Which orbitals need the T2′ condition

Example 1: the phosphonium ion, in 6-31G*

The phosphonium ion (H₄P⁺, SMILES [PH4+]). Its nuclei are fixed at these points, in Å:
P 0 0 0
H2 0.794 0.794 −0.794
H3 −0.794 0.794 0.794
H4 −0.794 −0.794 −0.794
H5 0.794 −0.794 0.794
We keep 8 electrons in 21 localized RHF/6-31G* orbitals, and freeze 10 core electrons. Filled in Hartree–Fock: 1 = σ(P–H2), 2 = σ(P–H3), 3 = σ(P–H4), 4 = σ(P–H5). Empty: 5 = σ*(P–H2), 6 = σ*(P–H3), 7 = σ*(P–H4), 8 = σ*(P–H5). Outer (empty, and beyond the valence shells): 9–17 = s, px, py, pz, dxy, dyz, dz², dxz, dx²−y² on P; 18 = s on H2; 19 = s on H3; 20 = s on H4; 21 = s on H5.

H is the Hamiltonian in these orbitals, defined by its integrals rounded to doubles, and E₀ is its lowest singlet energy, in this finite basis and not the continuum. Energies are in millihartree, measured from the Hartree–Fock energy, rounded to −342.75996 hartree. Hartree–Fock means the solution that our iterations reach, which need not be the lowest. Bounds are proved, rounding errors included, and other numbers are only computed. The bounds are rounded outwards, and the windows between them come from the printed numbers, as do percentages. A solve can stop short of its optimum, usually by under 0.1 millihartree, so two solves of the same program can differ slightly.

A lower bound L comes from a semidefinite program that writes H − L as a sum of squares, plus terms that vanish at this electron number and spin. The P, Q and G conditions supply the squares O†O in which O is a sum of terms a_p a_q (P), of terms a†_p a†_q (Q), or of terms a†_p a_q and a constant (G). The T2′ condition supplies (C + u)†(C + u) + (C + v)(C + v)†, whose three-body parts cancel. Here C is a sum of cubic terms a†_p a_q a_r, and u and v are sums of single annihilators. We use the doublet part of T2′, in which C has spin ½ and is a sum of terms E_pq a_r, where E_pq = a†_p↑ a_q↑ + a†_p↓ a_q↓. The dual program minimizes the energy over one- and two-electron density matrices that give the vanishing terms a zero mean and no allowed square a negative one. No real state need have these relaxed density matrices. A square's mean is a quadratic form in its coefficients, so each condition says that this form's matrix has no negative eigenvalue. To write it, we normal-order the terms with respect to Hartree–Fock, and count distinct products of spin-orbital operators as orthonormal.

An upper bound comes from a trial state, for which we try two or more choices of orbitals and starting point, suggested by a rough solve with T2′, and keep the most promising. Apart from the bound, we compute the state's second-order perturbation correction, from a random sample of its terms if there are too many to sum.

A selected-CI trial state of about 500,000 determinants in localized orbitals gives E₀ ≤ −126.3, and second-order perturbation theory would lower its energy by 0.20. P, Q and G give E₀ ≥ −157.2, so the window between the bounds is 30.9 wide.

The whole T2′ matrix has rows for 21³ = 9261 index triples pqr. It gives E₀ ≥ −127.3, a window of 1.0. To see which orbitals it needs, we now allow only the triples with at least two indices in a set A, and let u and v range over all orbitals. Each round tries adding each group of orbitals to A, and also loosening the rule so that a triple needs one index fewer in A, and keeps the change that gains most per new triple. Where two tries are the same up to symmetry, we may solve just one. We stop once we have 94% of the whole matrix's gain or 70% of its triples, or when only one group is left. A group's change in occupation is the sum of |occupation − Hartree–Fock occupation| over its orbitals.
group | orbitals | change in occupation in the trial state | in the relaxed density matrices of P, Q and G
σ(P–H2) | 1, 5 | 0.059 | 0.078
σ(P–H3) | 2, 6 | 0.059 | 0.078
σ(P–H4) | 3, 7 | 0.059 | 0.078
σ(P–H5) | 4, 8 | 0.059 | 0.078
outer s(P) | 9 | 0.001 | 0.002
outer p(P) | 10–12 | 0.010 | 0.013
outer d(P) | 13–17 | 0.030 | 0.043
outer(H) | 18–21 | 0.007 | 0.008

Before trying a change, we find the lowest and the fifth-lowest eigenvalue of the enlarged T2′ matrix at the present relaxed density matrices, in thousandths. A negative eigenvalue is a violation, and any above −0.05 is shown as 0. We also find the excess pair energy: how much lower the relaxed density matrices put the mean of H's double excitations ij → ab, from occupied to empty orbitals, than the trial state does. It counts the excitations whose four indices would contain an allowed triple for the first time. We leave it out where it is negligible for every change, and altogether if the relaxed one-electron density matrix, with either none or all of the triples, is far from the trial state's.

Round 1, with A empty.
change | new triples | lowest eigenvalue | fifth | excess pair energy
σ(P–H2) | 236 | −1.2 | 0 | 6.2
σ(P–H3) | 236 | −1.2 | 0 | 6.2
σ(P–H4) | 236 | −1.2 | 0 | 6.2
σ(P–H5) | 236 | −1.2 | 0 | 6.2
outer s(P) | 61 | 0 | 0 | 0.1
outer p(P) | 513 | 0 | 0 | 0.2
outer d(P) | 1325 | −1.3 | −1.0 | 8.8
outer(H) | 880 | 0 | 0 | 0.4
Gains (here and below, from the unrounded bounds), largest first: outer d(P) 0.28, σ(P–H2) 0.02, σ(P–H3) 0.02, σ(P–H4) 0.02, σ(P–H5) 0.02, outer s(P) 0.00, outer p(P) 0.00, outer(H) 0.00.
We add outer d(P), which allows 5³ + 3·5²·16 = 1325 triples and gives E₀ ≥ −156.9, a window of 30.6.

Round 2, with A = {13–17}.
change | new triples | lowest eigenvalue | fifth | excess pair energy
σ(P–H2) | 1076 | −4.3 | −2.8 | 8.8
σ(P–H3) | 1076 | −4.3 | −2.8 | 8.8
σ(P–H4) | 1076 | −4.3 | −2.8 | 8.8
σ(P–H5) | 1076 | −4.3 | −2.8 | 8.8
outer s(P) | 511 | −0.1 | −0.1 | 0.2
outer p(P) | 1683 | −0.4 | −0.3 | 2.1
outer(H) | 2320 | −0.3 | −0.2 | 0.6
looser rule | 3840 | −3.9 | −2.9 | 9.9
Gains, largest first: looser rule 8.8, σ(P–H2) 2.8, σ(P–H3) 2.8, σ(P–H4) 2.8, σ(P–H5) 2.8, outer p(P) 0.28, outer(H) 0.24, outer s(P) 0.05.
We add σ(P–H2), which allows 7³ + 3·7²·14 = 2401 triples and gives E₀ ≥ −154.0, a window of 27.7.

Round 3, with A = {1, 5, 13–17}.
change | new triples | lowest eigenvalue | fifth | excess pair energy
σ(P–H3) | 1244 | −8.5 | −5.5 | 8.6
σ(P–H4) | 1244 | −8.5 | −5.5 | 8.6
σ(P–H5) | 1244 | −8.5 | −5.5 | 8.6
outer s(P) | 607 | −0.4 | −0.2 | 0.3
outer p(P) | 1899 | −1.0 | −0.6 | 1.4
outer(H) | 2560 | −0.8 | −0.5 | 0.4
looser rule | 4116 | −11.2 | −5.6 | 7.7
Gains, largest first: looser rule 14.8, σ(P–H3) 8.0, σ(P–H4) 8.0, σ(P–H5) 8.0, outer p(P) 1.5, outer(H) 1.3, outer s(P) 0.37.
We add σ(P–H3), which allows 9³ + 3·9²·12 = 3645 triples and gives E₀ ≥ −146.1, a window of 19.8.

Round 4, with A = {1, 2, 5, 6, 13–17}.
change | new triples | lowest eigenvalue | fifth | excess pair energy
σ(P–H4) | 1316 | −7.8 | −5.6 | 5.1
σ(P–H5) | 1316 | −7.8 | −5.6 | 5.1
outer s(P) | 655 | −0.5 | −0.2 | 0.2
outer p(P) | 1971 | −1.3 | −0.6 | 1.1
outer(H) | 2608 | −0.9 | −0.5 | 0.4
looser rule | 3888 | −8.1 | −4.3 | 3.3
Gains, largest first: looser rule 13.3, σ(P–H4) 9.7, σ(P–H5) 9.7, outer p(P) 2.5, outer(H) 2.0, outer s(P) 0.63.
We add σ(P–H4), which allows 11³ + 3·11²·10 = 4961 triples and gives E₀ ≥ −136.4, a window of 10.1.

Round 5, with A = {1–3, 5–7, 13–17}.
change | new triples | lowest eigenvalue | fifth | excess pair energy
σ(P–H5) | 1292 | −4.9 | −2.2 | 2.2
outer s(P) | 655 | −0.5 | −0.1 | 0.1
outer p(P) | 1899 | −1.1 | −0.6 | 0.7
outer(H) | 2464 | −0.8 | −0.5 | 0.2
looser rule | 3300 | −3.6 | −2.1 | 0.8
Gains, largest first: σ(P–H5) 7.7, looser rule 7.7, outer p(P) 2.4, outer(H) 2.1, outer s(P) 0.72.
We add σ(P–H5), which allows 13³ + 3·13²·8 = 6253 triples and gives E₀ ≥ −128.7, a window of 2.4.

So 68% of the triples gain 28.5 of the possible 29.9, or 95%.

Example 2: phosphine with the three bonds at P each 24° out of plane, in 6-31G*

The definitions and methods carry over from above, with every symbol now referring to this example.

Phosphine (H₃P, SMILES P), with the three bonds at P each 24° out of plane. Its nuclei are fixed at these points, in Å:
P 0 −0.094 0
H2 0.633 0.47 −1.097
H3 0.633 0.47 1.097
H4 −1.267 0.47 0
We keep 8 electrons in 19 localized RHF/6-31G* orbitals, and freeze 10 core electrons. Filled in Hartree–Fock: 1 = sp(P), 2 = σ(P–H2), 3 = σ(P–H3), 4 = σ(P–H4). Empty: 5 = σ*(P–H2), 6 = σ*(P–H3), 7 = σ*(P–H4). Outer (empty, and beyond the valence shells): 8–16 = s, px, py, pz, dxy, dyz, dz², dxz, dx²−y² on P; 17 = s on H2; 18 = s on H3; 19 = s on H4.

Energies are in millihartree, measured from the Hartree–Fock energy, rounded to −342.43908 hartree.

A selected-CI trial state of about 500,000 determinants in natural orbitals gives E₀ ≤ −130.5, and second-order perturbation theory would lower its energy by 0.11. P, Q and G give E₀ ≥ −163.6, so the window between the bounds is 33.1 wide.

The whole T2′ matrix has rows for 19³ = 6859 index triples pqr. It gives E₀ ≥ −131.5, a window of 1.0. To see which orbitals it needs, we now allow only the triples with at least two indices in a set A, and let u and v range over all orbitals. Each round tries adding each group of orbitals to A, and keeps the change that gains most.
group | orbitals | change in occupation in the trial state | in the relaxed density matrices of P, Q and G
sp(P) | 1 | 0.050 | 0.080
σ(P–H2) | 2, 5 | 0.066 | 0.086
σ(P–H3) | 3, 6 | 0.066 | 0.086
σ(P–H4) | 4, 7 | 0.066 | 0.086
outer s(P) | 8 | 0.005 | 0.006
outer p(P) | 9–11 | 0.019 | 0.024
outer d(P) | 12–16 | 0.037 | 0.053
outer(H2) | 17 | 0.003 | 0.003
outer(H3) | 18 | 0.003 | 0.003
outer(H4) | 19 | 0.003 | 0.003

Round 1, with A empty.
change | new triples | lowest eigenvalue | fifth | excess pair energy
sp(P) | 55 | 0 | 0 | 5.6
σ(P–H2) | 212 | −2.6 | −0.9 | 6.7
σ(P–H3) | 212 | −2.6 | −0.9 | 6.7
σ(P–H4) | 212 | −2.6 | −0.9 | 6.7
outer s(P) | 55 | 0 | 0 | 0.3
outer p(P) | 459 | 0 | 0 | 0.5
outer d(P) | 1175 | −1.0 | −0.7 | 9.4
outer(H2) | 55 | 0 | 0 | 0.2
outer(H3) | 55 | 0 | 0 | 0.2
outer(H4) | 55 | 0 | 0 | 0.2
Gains (here and below, from the unrounded bounds), largest first: outer d(P) 0.25, σ(P–H2) 0.13, σ(P–H3) 0.13, σ(P–H4) 0.13, sp(P) 0.00, outer s(P) 0.00, outer p(P) 0.00, outer(H2) 0.00, outer(H3) 0.00, outer(H4) 0.00.
We add outer d(P), which allows 5³ + 3·5²·14 = 1175 triples and gives E₀ ≥ −163.3, a window of 32.8.

Round 2, with A = {12–16}.
change | new triples | lowest eigenvalue | fifth | excess pair energy
sp(P) | 445 | −1.1 | −0.7 | 6.4
σ(P–H2) | 932 | −6.5 | −4.4 | 10.2
σ(P–H3) | 932 | −6.5 | −4.4 | 10.2
σ(P–H4) | 932 | −6.5 | −4.4 | 10.2
outer s(P) | 445 | −0.3 | −0.2 | 0.7
outer p(P) | 1449 | −0.6 | −0.3 | 2.9
outer(H2) | 445 | −0.4 | −0.1 | 0.3
outer(H3) | 445 | −0.4 | −0.1 | 0.3
outer(H4) | 445 | −0.4 | −0.1 | 0.3
Gains, largest first: σ(P–H4) 4.2, σ(P–H2) 4.2, σ(P–H3) 4.2, sp(P) 0.75, outer p(P) 0.37, outer s(P) 0.10, outer(H2) 0.05, outer(H3) 0.05, outer(H4) 0.05.
We add σ(P–H4), which allows 7³ + 3·7²·12 = 2107 triples and gives E₀ ≥ −159.2, a window of 28.7.

Round 3, with A = {4, 7, 12–16}.
change | new triples | lowest eigenvalue | fifth | excess pair energy
sp(P) | 517 | −5.3 | −3.0 | 5.9
σ(P–H2) | 1052 | −9.6 | −6.0 | 8.8
σ(P–H3) | 1052 | −9.6 | −6.0 | 8.8
outer s(P) | 517 | −0.9 | −0.4 | 0.8
outer p(P) | 1593 | −2.2 | −1.0 | 2.5
outer(H2) | 517 | −0.5 | −0.3 | 0.3
outer(H3) | 517 | −0.5 | −0.3 | 0.3
outer(H4) | 517 | −1.0 | −0.4 | 0.1
Gains, largest first: σ(P–H2) 8.8, σ(P–H3) 8.8, sp(P) 4.7, outer p(P) 2.7, outer(H4) 0.84, outer s(P) 0.80, outer(H2) 0.36, outer(H3) 0.36.
We add σ(P–H2), which allows 9³ + 3·9²·10 = 3159 triples and gives E₀ ≥ −150.3, a window of 19.8.

Round 4, with A = {2, 4, 5, 7, 12–16}.
change | new triples | lowest eigenvalue | fifth | excess pair energy
sp(P) | 541 | −4.6 | −2.1 | 3.0
σ(P–H3) | 1076 | −8.3 | −5.1 | 5.4
outer s(P) | 541 | −1.1 | −0.4 | 0.7
outer p(P) | 1593 | −2.6 | −1.0 | 1.9
outer(H2) | 541 | −1.0 | −0.4 | 0.1
outer(H3) | 541 | −0.5 | −0.3 | 0.4
outer(H4) | 541 | −1.0 | −0.4 | 0.1
Gains, largest first: σ(P–H3) 10.3, sp(P) 6.8, outer p(P) 4.2, outer s(P) 1.3, outer(H2) 1.0, outer(H4) 1.0, outer(H3) 0.62.
We add σ(P–H3), which allows 11³ + 3·11²·8 = 4235 triples and gives E₀ ≥ −140.1, a window of 9.6.

Round 5, with A = {2–7, 12–16}.
change | new triples | lowest eigenvalue | fifth | excess pair energy
sp(P) | 517 | −1.8 | −1.3 | 1.5
outer s(P) | 517 | −1.3 | −0.4 | 0.5
outer p(P) | 1449 | −1.8 | −1.0 | 1.0
outer(H2) | 517 | −0.9 | −0.2 | 0.0
outer(H3) | 517 | −0.9 | −0.2 | 0.0
outer(H4) | 517 | −0.9 | −0.2 | 0.0
Gains, largest first: sp(P) 5.9, outer p(P) 4.1, outer s(P) 1.7, outer(H2) 0.93, outer(H3) 0.93, outer(H4) 0.93.
We add sp(P), which allows 12³ + 3·12²·7 = 4752 triples and gives E₀ ≥ −134.1, a window of 3.6.

Round 6, with A = {1–7, 12–16}.
change | new triples | lowest eigenvalue | fifth
outer s(P) | 487 | −0.9 | −0.2
outer p(P) | 1323 | −1.2 | −0.3
outer(H2) | 487 | −0.8 | −0.1
outer(H3) | 487 | −0.8 | −0.1
outer(H4) | 487 | −0.8 | −0.1
Gains, largest first: outer p(P) 1.6, outer s(P) 1.0, outer(H2) 0.57, outer(H3) 0.57, outer(H4) 0.57.
We add outer p(P), which allows 15³ + 3·15²·4 = 6075 triples and gives E₀ ≥ −132.5, a window of 2.0.

So 89% of the triples gain 31.1 of the possible 32.1, or 97%.

Example 3: phosphine, in 6-31G*

The definitions and methods carry over from above, with every symbol now referring to this example.

Phosphine (H₃P, SMILES P). Its nuclei are fixed at these points, in Å:
P 0 0.128 0
H2 −0.577 −0.64 −1
H3 −0.577 −0.64 1
H4 1.155 −0.64 0
We keep 8 electrons in 19 localized RHF/6-31G* orbitals, and freeze 10 core electrons. Filled in Hartree–Fock: 1 = sp(P), 2 = σ(P–H2), 3 = σ(P–H3), 4 = σ(P–H4). Empty: 5 = σ*(P–H2), 6 = σ*(P–H3), 7 = σ*(P–H4). Outer (empty, and beyond the valence shells): 8–16 = s, px, py, pz, dxy, dyz, dz², dxz, dx²−y² on P; 17 = s on H2; 18 = s on H3; 19 = s on H4.

Energies are in millihartree, measured from the Hartree–Fock energy, rounded to −342.44528 hartree.

A selected-CI trial state of about 1 million determinants in natural orbitals gives E₀ ≤ −131.5, and second-order perturbation theory would lower its energy by 0.03. P, Q and G give E₀ ≥ −163.7, so the window between the bounds is 32.2 wide.

The whole T2′ matrix has rows for 19³ = 6859 index triples pqr. It gives E₀ ≥ −132.4, a window of 0.9. To see which orbitals it needs, we now allow only the triples with all three indices in a set A, and let u and v range over all orbitals. Each round tries adding each group of orbitals to A, and also loosening the rule so that a triple needs one index fewer in A, and keeps the change that gains most per new triple.
group | orbitals | change in occupation in the trial state | in the relaxed density matrices of P, Q and G
sp(P) | 1 | 0.052 | 0.077
σ(P–H2) | 2, 5 | 0.069 | 0.087
σ(P–H3) | 3, 6 | 0.069 | 0.087
σ(P–H4) | 4, 7 | 0.069 | 0.087
outer s(P) | 8 | 0.004 | 0.005
outer p(P) | 9–11 | 0.017 | 0.021
outer d(P) | 12–16 | 0.037 | 0.053
outer(H2) | 17 | 0.003 | 0.004
outer(H3) | 18 | 0.003 | 0.004
outer(H4) | 19 | 0.003 | 0.004

We start with σ(P–H3) and σ(P–H4), where the trial state changes the occupations most. That allows 4³ = 64 triples and gives E₀ ≥ −163.7, a window of 32.2.

Round 1, with A = {3, 4, 6, 7}.
change | new triples | lowest eigenvalue | fifth | excess pair energy
sp(P) | 61 | −3.2 | −1.4 | 3.6
σ(P–H2) | 152 | −3.5 | −2.3 | 7.5
outer s(P) | 61 | −0.3 | 0 | 0.2
outer p(P) | 279 | −1.2 | 0 | 0.9
outer d(P) | 665 | −3.7 | −2.6 | 9.9
outer(H2) | 61 | −0.2 | 0 | 0.0
outer(H3) | 61 | −0.4 | 0 | 0.3
outer(H4) | 61 | −0.4 | 0 | 0.3
looser rule | 720 | −6.4 | −4.3 | 10.3
Gains (here and below, from the unrounded bounds), largest first: looser rule 2.3, outer d(P) 1.1, σ(P–H2) 0.33, sp(P) 0.27, outer p(P) 0.04, outer s(P) 0.01, outer(H3) 0.01, outer(H4) 0.01, outer(H2) 0.00.
We add sp(P), which allows 5³ = 125 triples and gives E₀ ≥ −163.4, a window of 31.9.

Round 2, with A = {1, 3, 4, 6, 7}.
change | new triples | lowest eigenvalue | fifth | excess pair energy
σ(P–H2) | 218 | −7.0 | −5.0 | 8.9
outer s(P) | 91 | −0.7 | −0.1 | 0.6
outer p(P) | 387 | −1.5 | −0.7 | 1.9
outer d(P) | 875 | −5.6 | −3.7 | 14.2
outer(H2) | 91 | −0.1 | 0 | 0.0
outer(H3) | 91 | −0.4 | 0 | 0.3
outer(H4) | 91 | −0.4 | 0 | 0.3
looser rule | 1050 | −7.4 | −6.5 | 14.7
Gains, largest first: looser rule 7.9, outer d(P) 3.6, σ(P–H2) 1.8, outer p(P) 0.34, outer s(P) 0.12, outer(H3) 0.09, outer(H4) 0.09, outer(H2) 0.01.
We add σ(P–H2), which allows 7³ = 343 triples and gives E₀ ≥ −161.6, a window of 30.1.

Round 3, with A = {1–7}.
change | new triples | lowest eigenvalue | fifth | excess pair energy
outer s(P) | 169 | −1.1 | −0.6 | 1.0
outer p(P) | 657 | −2.3 | −1.6 | 3.2
outer d(P) | 1385 | −11.3 | −7.4 | 12.2
outer(H2) | 169 | −0.8 | −0.3 | 0.4
outer(H3) | 169 | −0.8 | −0.3 | 0.4
outer(H4) | 169 | −0.8 | −0.3 | 0.4
looser rule | 1764 | −10.1 | −7.7 | 14.3
Gains, largest first: looser rule 22.5, outer d(P) 13.4, outer p(P) 1.6, outer s(P) 0.53, outer(H2) 0.31, outer(H3) 0.31, outer(H4) 0.31.
We loosen the rule to at least two indices in A, which allows 7³ + 3·7²·12 = 2107 triples and gives E₀ ≥ −139.2, a window of 7.7.

Round 4, with A = {1–7}.
change | new triples | lowest eigenvalue | fifth
outer s(P) | 517 | −0.8 | −0.3
outer p(P) | 1593 | −1.7 | −0.7
outer d(P) | 2645 | −2.4 | −1.1
outer(H2) | 517 | −1.0 | −0.2
outer(H3) | 517 | −1.0 | −0.2
outer(H4) | 517 | −1.0 | −0.2
looser rule | 3024 | −3.5 | −1.2
Gains, largest first: looser rule 6.5, outer d(P) 4.4, outer p(P) 3.3, outer s(P) 1.1, outer(H2) 0.74, outer(H3) 0.74, outer(H4) 0.74.
We loosen the rule to at least one index in A, which allows 19³ − 12³ = 5131 triples and gives E₀ ≥ −132.7, a window of 1.2.

So 75% of the triples gain 31.0 of the possible 31.3, or 99%.

Example 4: diphosphene, in 6-31G

The definitions and methods carry over from above, with every symbol now referring to this example.

Diphosphene (H₂P₂, SMILES P=P, with its heavy atoms numbered from the left). Its nuclei are fixed at these points, in Å:
P1 0.107 −1.002 0
P2 −0.107 1.002 0
H3 −1.271 −1.268 0
H4 1.271 1.268 0
We keep 12 electrons in 20 localized RHF/6-31G orbitals, and freeze 20 core electrons. Filled in Hartree–Fock: 1 = sp(P1), 2 = σ(P1–P2), 3 = πz(P1–P2), 4 = σ(P1–H3), 5 = sp(P2), 6 = σ(P2–H4). Empty: 7 = σ*(P1–P2), 8 = πz*(P1–P2), 9 = σ*(P1–H3), 10 = σ*(P2–H4). Outer (empty, and beyond the valence shells): 11–14 = s, px, py, pz on P1; 15–18 = s, px, py, pz on P2; 19 = s on H3; 20 = s on H4.

Energies are in millihartree, measured from the Hartree–Fock energy, rounded to −682.48127 hartree.

A selected-CI trial state of about 1 million determinants in localized orbitals gives E₀ ≤ −151.3, and second-order perturbation theory would lower its energy by 0.18. P, Q and G give E₀ ≥ −198.4, so the window between the bounds is 47.1 wide.

The whole T2′ matrix has rows for 20³ = 8000 index triples pqr. It gives E₀ ≥ −153.1, a window of 1.8. To see which orbitals it needs, we now allow only the triples with at least two indices in a set A, and let u and v range over all orbitals. Each round tries adding each group of orbitals to A, and keeps the change that gains most.
group | orbitals | change in occupation in the trial state | in the relaxed density matrices of P, Q and G
sp(P1) | 1 | 0.031 | 0.061
σ(P1–P2) | 2, 7 | 0.075 | 0.103
πz(P1–P2) | 3, 8 | 0.257 | 0.318
σ(P1–H3) | 4, 9 | 0.067 | 0.090
sp(P2) | 5 | 0.031 | 0.061
σ(P2–H4) | 6, 10 | 0.067 | 0.090
outer(P1) | 11–14 | 0.023 | 0.041
outer(P2) | 15–18 | 0.023 | 0.041
outer(H3) | 19 | 0.003 | 0.004
outer(H4) | 20 | 0.003 | 0.004

Round 1, with A empty.
change | new triples | lowest eigenvalue | fifth | excess pair energy
sp(P1) | 58 | 0 | 0 | 5.4
σ(P1–P2) | 224 | −1.9 | −0.9 | 11.6
πz(P1–P2) | 224 | −5.1 | −2.6 | 12.7
σ(P1–H3) | 224 | −4.5 | −3.6 | 6.7
sp(P2) | 58 | 0 | 0 | 5.4
σ(P2–H4) | 224 | −4.5 | −3.6 | 6.7
outer(P1) | 832 | −0.4 | 0 | 3.9
outer(P2) | 832 | −0.4 | 0 | 3.9
outer(H3) | 58 | 0 | 0 | 0.4
outer(H4) | 58 | 0 | 0 | 0.4
Gains (here and below, from the unrounded bounds), largest first: σ(P1–H3) 0.66, σ(P2–H4) 0.66, πz(P1–P2) 0.31, σ(P1–P2) 0.08, outer(P1) 0.01, outer(P2) 0.01, sp(P1) 0.00, sp(P2) 0.00, outer(H3) 0.00, outer(H4) 0.00.
We add σ(P1–H3), which allows 2³ + 3·2²·18 = 224 triples and gives E₀ ≥ −197.8, a window of 46.5.

Round 2, with A = {4, 9}.
change | new triples | lowest eigenvalue | fifth | excess pair energy
sp(P1) | 262 | −5.6 | −4.1 | 7.3
σ(P1–P2) | 608 | −7.7 | −5.9 | 13.5
πz(P1–P2) | 608 | −10.0 | −6.9 | 12.7
sp(P2) | 262 | −3.7 | −2.2 | 6.6
σ(P2–H4) | 608 | −8.7 | −5.4 | 9.1
outer(P1) | 1504 | −4.4 | −3.0 | 5.6
outer(P2) | 1504 | −3.1 | −1.6 | 4.7
outer(H3) | 262 | −0.9 | −0.5 | 0.2
outer(H4) | 262 | −0.3 | −0.2 | 0.4
Gains, largest first: πz(P1–P2) 3.0, σ(P1–P2) 2.8, outer(P1) 2.4, σ(P2–H4) 2.2, sp(P1) 1.8, outer(P2) 0.60, sp(P2) 0.52, outer(H3) 0.26, outer(H4) 0.05.
We add πz(P1–P2), which allows 4³ + 3·4²·16 = 832 triples and gives E₀ ≥ −194.8, a window of 43.5.

Round 3, with A = {3, 4, 8, 9}.
change | new triples | lowest eigenvalue | fifth | excess pair energy
sp(P1) | 418 | −7.6 | −5.1 | 6.4
σ(P1–P2) | 896 | −12.6 | −8.3 | 12.1
sp(P2) | 418 | −8.3 | −4.2 | 6.5
σ(P2–H4) | 896 | −10.6 | −8.4 | 8.4
outer(P1) | 1984 | −8.8 | −3.8 | 5.7
outer(P2) | 1984 | −7.5 | −3.7 | 6.0
outer(H3) | 418 | −1.4 | −0.6 | 0.2
outer(H4) | 418 | −0.9 | −0.4 | 0.4
Gains, largest first: σ(P1–P2) 8.9, outer(P1) 6.5, σ(P2–H4) 5.6, sp(P1) 5.1, outer(P2) 4.4, sp(P2) 2.8, outer(H3) 0.67, outer(H4) 0.17.
We add σ(P1–P2), which allows 6³ + 3·6²·14 = 1728 triples and gives E₀ ≥ −185.9, a window of 34.6.

Round 4, with A = {2–4, 7–9}.
change | new triples | lowest eigenvalue | fifth | excess pair energy
sp(P1) | 526 | −6.3 | −4.5 | 4.2
sp(P2) | 526 | −7.6 | −5.5 | 6.1
σ(P2–H4) | 1088 | −12.1 | −8.7 | 8.0
outer(P1) | 2272 | −8.2 | −4.2 | 4.2
outer(P2) | 2272 | −8.8 | −4.2 | 5.7
outer(H3) | 526 | −1.4 | −0.5 | 0.1
outer(H4) | 526 | −1.0 | −0.7 | 0.4
Gains, largest first: σ(P2–H4) 10.2, outer(P1) 8.5, sp(P1) 7.9, outer(P2) 7.8, sp(P2) 6.4, outer(H3) 0.97, outer(H4) 0.46.
We add σ(P2–H4), which allows 8³ + 3·8²·12 = 2816 triples and gives E₀ ≥ −175.7, a window of 24.4.

Round 5, with A = {2–4, 6–10}.
change | new triples | lowest eigenvalue | fifth | excess pair energy
sp(P1) | 586 | −5.8 | −4.3 | 3.8
sp(P2) | 586 | −5.8 | −4.3 | 3.8
outer(P1) | 2368 | −7.4 | −3.7 | 3.7
outer(P2) | 2368 | −7.4 | −3.7 | 3.7
outer(H3) | 586 | −1.4 | −0.5 | 0.2
outer(H4) | 586 | −1.4 | −0.5 | 0.2
Gains, largest first: outer(P1) 8.6, outer(P2) 8.6, sp(P1) 8.3, sp(P2) 8.3, outer(H3) 1.1, outer(H4) 1.1.
We add outer(P1), which allows 12³ + 3·12²·8 = 5184 triples and gives E₀ ≥ −167.1, a window of 15.8.

Round 6, with A = {2–4, 6–14}.
change | new triples | lowest eigenvalue | fifth | excess pair energy
sp(P1) | 562 | −3.9 | −2.3 | 0.5
sp(P2) | 562 | −4.9 | −3.2 | 3.5
outer(P2) | 1984 | −7.3 | −3.4 | 3.6
outer(H3) | 562 | −0.9 | −0.4 | 0.1
outer(H4) | 562 | −1.2 | −0.5 | 0.2
Gains, largest first: outer(P2) 8.4, sp(P2) 7.2, sp(P1) 4.8, outer(H4) 1.1, outer(H3) 0.87.
We add outer(P2), which allows 16³ + 3·16²·4 = 7168 triples and gives E₀ ≥ −158.7, a window of 7.4.

So 90% of the triples gain 39.7 of the possible 45.3, or 88%.